Glauber dynamics of the Ising antiferromagnet on the Lieb lattice

Every site of the Lieb lattice (each corner site has 4 neighbours; each edge site has 2 neighbours) has a spin + or −. A configuration's weight has a factor 1/3 per bond with equal spins. At rate 1 each site is redrawn given the rest. Bound the generator's least nonzero decay rate Δ, for all large periodic systems whose sides are multiples of 6 cells.

All bounds and ranges are rounded outwards (lower limits down, upper ones up). The percentage width comes from the printed bounds.

Dobrushin's bound. A one-site difference between two coupled copies heals at rate 1. It spreads to a neighbour no faster than its influence, the total variation by which it changes that neighbour's law. So Δ ≥ 1 − Σ influence. Throughout, outside neighbours are treated as independent, even if shared or adjacent, which only adds cases. A site's law, as one neighbour (the partner) changes, with one row for each value of its odds:
other neighbours | odds +:− without the partner | P(+) if the partner is +, − | influence
corner site:
+++ | 1:27 | 1/82, 1/10 | 18/205
++− | 1:3 | 1/10, 1/2 | 2/5
+−− | 3:1 | 1/2, 9/10 | 2/5
−−− | 27:1 | 9/10, 81/82 | 18/205
edge site:
+ | 1:3 | 1/10, 1/2 | 2/5
− | 3:1 | 1/2, 9/10 | 2/5
Here weighting corner and edge sites 7:5 multiplies each term by the neighbour's weight over the site's, and 1 − max((20/7)·2/5, (14/5)·2/5) is −1/7, so it fails.

Pairs. Minus the generator is a sum H of projectors hₓ = 1 − (conditional average over site x), which commute unless adjacent, so H² ≥ H + Σ{h,h′} over bonds. Also {h,h′} ≥ −c(th + h′/t) for any t > 0, with c the two sites' maximal correlation given the rest. The largest distinct values:
their odds without each other | joint weights | c²
1:3, 1:3 | [[1,9], [9,9]] | 72²/(10·18·10·18) = 4/25
So the largest c equals the largest influence, and this gains nothing on Dobrushin.

Clusters. A semidefinite program shares the products in H² among the bonds and the connected sets of k sites, so that each set's Σb{h,h′} + Σah is ≥ 0 for every boundary. Then Δ ≥ 1 − Σa, summed over the sets that contain a site.
k | shapes | boundary cases | Δ ≥ (each a constant) | Δ ≥ (each a depends on the neighbours) | unknowns in the latter | seconds
2 | 1 | 8 | fails (≈ −0.13) | fails (≈ −0.11) | 12 | 0.02
3 | 2 | 27 | fails (≈ −0.13) | fails (≈ −0.046) | 40 | 0.04
4 | 2 | 40 | fails (≈ −0.072) | fails (≈ −0.010) | 60 | 0.1
5 | 4 | 88 | 0.00494 | 0.00495 | 110 | 2
Without the positive products of non-neighbours, k = 5 gives none.

Upper bound. Δ ≤ ⟨H²⟩/⟨H⟩ for any test function. Take Σεₓuₓ, with u = 1, −1 on +, − and ε alternating in sign, of size 2:1 on corner and edge sites. With dₓ = hₓuₓ, the ratio is 1 + 2Σ_bonds Re(ε*ε′)⟨dd′⟩/Σ_sites |ε|²⟨d²⟩. Each average lies between its extremes over all boundary conditions of a surrounding patch:
patch | ⟨d²⟩ corner | ⟨d²⟩ edge | ⟨dd′⟩ | Δ ≤
6 sites (0.01 s) | 0.233 to 0.482 | 0.443 to 0.812 | 0.093 to 0.193 | 0.582
10 sites (0.01 s) | 0.249 to 0.469 | 0.488 to 0.737 | 0.102 to 0.186 | 0.513
14 sites (0.02 s) | 0.272 to 0.454 | 0.495 to 0.726 | 0.106 to 0.183 | 0.482
20 sites (0.4 s) | 0.304 to 0.434 | 0.511 to 0.681 | 0.116 to 0.175 | 0.401
Per cell, the last is 1 + (−16·0.116)/(4·0.434 + 2·0.681). So 0.00495 ≤ Δ ≤ 0.401, a width of 99% of the upper bound.